Contact forces on a line: energy bounds for AABB and AAABB with masses 1 : 1

Particles on a continuous line, at zero total momentum, have H = Σpᵢ²/2mᵢ − Σgᵢⱼ δ(xᵢ − xⱼ), with ħ = 1, masses m_A = 1 and m_B = 1, and couplings g_AA = 2, g_AB = 1 and g_BB = 1. Like particles are bosons. Bound the bottom E of the spectrum of AABB and AAABB, and test its stability.

Bounds given as decimals are rounded outwards (lower ones down, upper ones up), and decimal values of ε down. Percentages come from the printed numbers.

Pairs. If the kinetic energy is shared out as Σaᵢⱼpᵢⱼ², with pᵢⱼ conjugate to xᵢ − xⱼ, each attractive pair contributes at least −g²/4a. With μ the reduced mass, the naive a = 1/[2μ(N − 1)], for N particles, drops the pairs' overall motion, and Hall and Post's a = (mᵢ + mⱼ)/(2μΣm) does not. Their optimized version also mixes spectators' momenta into each pᵢⱼ (particles are numbered alphabetically). Percentages are gaps to the best upper bound, relative to its size.
For AABB, the attractive pairs AA, AB and BB get a = (1/3, 1/3, 1/3) and E ≥ −3 + 4 × (−3/4) − 3/4 = −27/4 (92%), or a = (1/2, 1/2, 1/2) and E ≥ −2 + 4 × (−1/2) − 1/2 = −9/2 (28%). With p₁₂ = (p₁ − p₂)/2, p₁₃ = (p₁ − p₃)/2 + (1/8)p₂ + (1/16)p₄ and p₃₄ = (p₃ − p₄)/2, the shares can be a = (0.7508, 0.4429, 0.4394), rounded down, and E ≥ −4.159 (18%).
For AAABB, the attractive pairs AA, AB and BB get a = (1/4, 1/4, 1/4) and E ≥ 3 × (−4) + 6 × (−1) − 1 = −19 (116%), or a = (2/5, 2/5, 2/5) and E ≥ 3 × (−5/2) + 6 × (−5/8) − 5/8 = −95/8 (35%). With p₁₂ = (p₁ − p₂)/2, p₁₄ = (p₁ − p₄)/2 + (5/38)(p₂ + p₃) + (3/38)p₅ and p₄₅ = (p₄ − p₅)/2, the shares can be a = (0.55037, 0.32128, 0.35386), rounded down, and E ≥ −10.827 (23%).

Orderings. Cut space into the orderings of the particles, and split each contact's g into shares y and y′ for the two orderings that meet there. In one ordering, give the particles numbers u that step up by y from left to right. Completing the squares |∂ᵢΨ + 2mᵢuᵢΨ|², with Σmu shifted to 0, absorbs those shares and leaves the energy ε = −2[Σmu² − (Σmu)²/Σm], so E ≥ min ε. One choice is y = g/2. Another is Barta's, 2mᵢuᵢ = −∂ᵢ ln ψ for ψ = exp(−Σκᵢⱼ|xᵢ − xⱼ|) with κ = μg, and then ε is ψ's local energy. Mirror images are counted together.
For AABB, κ = 1 (AA), 1/2 (AB) and 1/2 (BB).
ordering | ε for y = g/2 | 2mu from ψ | its ε
AABB | −35/8 | −2, 0, 1/2, 3/2 | −13/4
ABAB | −5/2 | −2, −1/2, 1, 3/2 | −15/4
ABBA | −5/2 | −2, −1/2, 1/2, 2 | −17/4
BAAB | −5 | −3/2, −1, 1, 3/2 | −13/4
Halving is limited by BAAB, where u = (0, 1/2, 3/2, 2) and E ≥ −2[13/2 − 4²/4] = −5 (42%). Barta's choice is limited by ABBA, and gives E ≥ −17/4 (21%).
For AAABB, κ = 1 (AA), 1/2 (AB) and 1/2 (BB).
ordering | ε for y = g/2 | 2mu from ψ | its ε
AAABB | −58/5 | −3, −1, 1, 1, 2 | −8
AABAB | −37/5 | −3, −1, 0, 2, 2 | −9
AABBA | −37/5 | −3, −1, 0, 1, 3 | −10
ABAAB | −43/5 | −3, −1, 0, 2, 2 | −9
ABABA | −5 | −3, −1, 0, 1, 3 | −10
BAAAB | −13 | −2, −2, 0, 2, 2 | −8
Halving is limited by BAAAB, where u = (0, 1/2, 3/2, 5/2, 3) and E ≥ −2[71/4 − (15/2)²/5] = −13 (48%). Barta's choice is limited by AABBA, and gives E ≥ −10 (13%).

Best shares. Maximizing min ε, with y + y′ ≥ g at each contact, is a convex problem, whose solution is rounded here. The last column compares its multipliers with the orderings' probabilities in the best one-term trial state, each rounded so that they add up to 1. For AABB:
ordering | y | ε | probability
AABB | 1, 0.318, 0.5 | −3.532 | 0.358 / 0.370
ABAB | 0.705, 0.682, 0.345 | −3.530 | 0.316 / 0.311
ABBA | 0.655, 0.5, 0.655 | −3.527 | 0.136 / 0.125
BAAB | 0.295, 1, 0.295 | −3.529 | 0.190 / 0.194
So E ≥ −3.532, and with six decimals in y, E ≥ −3.5295 (0.15%, 0.06 s).
For AAABB:
ordering | y | ε | probability
AAABB | 1, 1, 0.131, 0.5 | −8.828 | 0.235 / 0.249
AABAB | 1, 0.519, 0.869, 0.172 | −8.825 | 0.199 / 0.199
AABBA | 1, 0.475, 0.5, 0.828 | −8.824 | 0.157 / 0.144
ABAAB | 0.901, 0.481, 1, 0.135 | −8.830 | 0.200 / 0.199
ABABA | 0.865, 0.525, 0.525, 0.865 | −8.831 | 0.078 / 0.072
BAAAB | 0.099, 1, 1, 0.099 | −8.832 | 0.131 / 0.137
So E ≥ −8.832, and with six decimals in y, E ≥ −8.828 (0.18%, 0.03 s).

Upper bounds. The state exp(−Σ c × gap between neighbours) is continuous if each rate c depends only on the two groups that the gap separates, and an ordering then has weight Π1/c, as does its mirror image.
For AABB, ψ has c = 2 (A|ABB), 3/2 (B|AAB), 2 (AA|BB) and 5/2 (AB|AB), and the weighted mean of its ε gives E ≤ −3.515. Rates (2, 1.6, 2.1, 2.5) give −3.5191, and a sum of six such terms gives −3.5243 (1.7 s).
For AAABB, ψ has c = 3 (A|AABB), 2 (B|AAAB), 4 (AA|ABB), 4 (AB|AAB) and 3 (BB|AAA), and the weighted mean of its ε gives E ≤ −536/61. Rates (2.9, 2.1, 4, 4, 3.2) give −8.805, and a sum of six such terms gives −8.812 (1.5 s).

Result. The same method bounds the fragments, whose energies are the break-up thresholds. For AABB, −3.5295 ≤ E ≤ −3.5243. The thresholds obey E(AAB) ≥ −1.8832, E(BB) + E(AA) ≥ −1.2500, E(ABB) ≥ −1.0000 and E(AB) + E(AB) ≥ −0.5000, so AABB is stable by at least 1.6. For AAABB, −8.828 ≤ E ≤ −8.812. The thresholds obey E(AAAB) ≥ −5.899, E(AAA) + E(BB) ≥ −4.250, E(AABB) ≥ −3.530 and E(AAB) + E(AB) ≥ −2.134, and the rest are no lower than the last, so AAABB is stable by at least 2.9.